Gap of an Ising-like XXZ ferromagnet on the stack of kagome layers

Spins ½ sit on the stack of kagome layers (each site has 4 in-plane bonds and 2 interlayer bonds). H sums a term h over the bonds: P + 3Q, where P projects on |↑↑⟩ − |↓↓⟩ and Q on the singlet. Bound the least nonzero level Δ in the limit of large tori.

All bounds are rounded outwards (lower ones down, upper ones up). The percentage width comes from the printed bounds.

In Pauli matrices, h = 1 − XX′ − (1/2)YY′ − (1/2)ZZ′. The two uniform products of |↑⟩ ± |↓⟩ have zero energy, and overlap by 0 per site.

Upper bounds. Call one ground state's spin 0 and the orthogonal spin 1. Then h gives 01 the energy 2, with amplitude −1 for 01 ↔ 10. Waves of a few flips become orthogonal to both ground states on large tori. One flip spread evenly over all sites costs 6 × 1 = 6.

Lower bounds come from H² ≥ γH. In H², products of disjoint bonds are ≥ 0, and adjacent ones obey {h,h′} ≥ −c(h + h′), with c set by the worse parity sector of three spins:
on ↑↑↑, ↓↓↑, ↓↑↓, ↑↓↓: h + h′ = [[2,−1,0,−1], [−1,4,−3,0], [0,−3,6,−3], [−1,0,−3,4]]/2, {h,h′} = [[1,−2,3,−2], [−2,3,−6,5], [3,−6,9,−6], [−2,5,−6,3]]/2, c = 1/2
Also h ≤ h² ≤ 3h. So each bond is left with γ = 1 − 10 × 1/2 ≈ −4.0, which proves nothing.

Knabe's argument squares the star of bonds at each site, which counts each adjacent pair once and each h² twice. The star of 6 has gap ≥ 1.432. Then each bond is left with γ = 1.432 + 1.432 − 3 ≈ −0.14, which proves nothing.
The triangles of bonds have gap 2. Square each instead, correct the count of h², and pay c for the adjacent pairs left over. Then the weakest bonds, the interlayer ones, are left with γ = 1 − 10 × 1/2 ≈ −4.0, which proves nothing.

A semidefinite program instead splits H² − γH, sharing out its nearby products and each P and Q among clusters so that every cluster's operator is ≥ 0:
clusters added | shapes so far | unknown weights | Δ ≥ | seconds
three connected sites | 4 | 10 | fails (≈ −0.87) | 0.03
a site with its neighbours and all their mutual bonds | 5 | 24 | 1.47 | 0.3
loops of 3, 4 and 6 sites | 7 | 36 | 5.62 | 0.3
all connected sets of 4 | 19 | 122 | 5.99999 | 0.5

So 5.99999 ≤ Δ ≤ 6, a width of under 0.001% of the upper bound.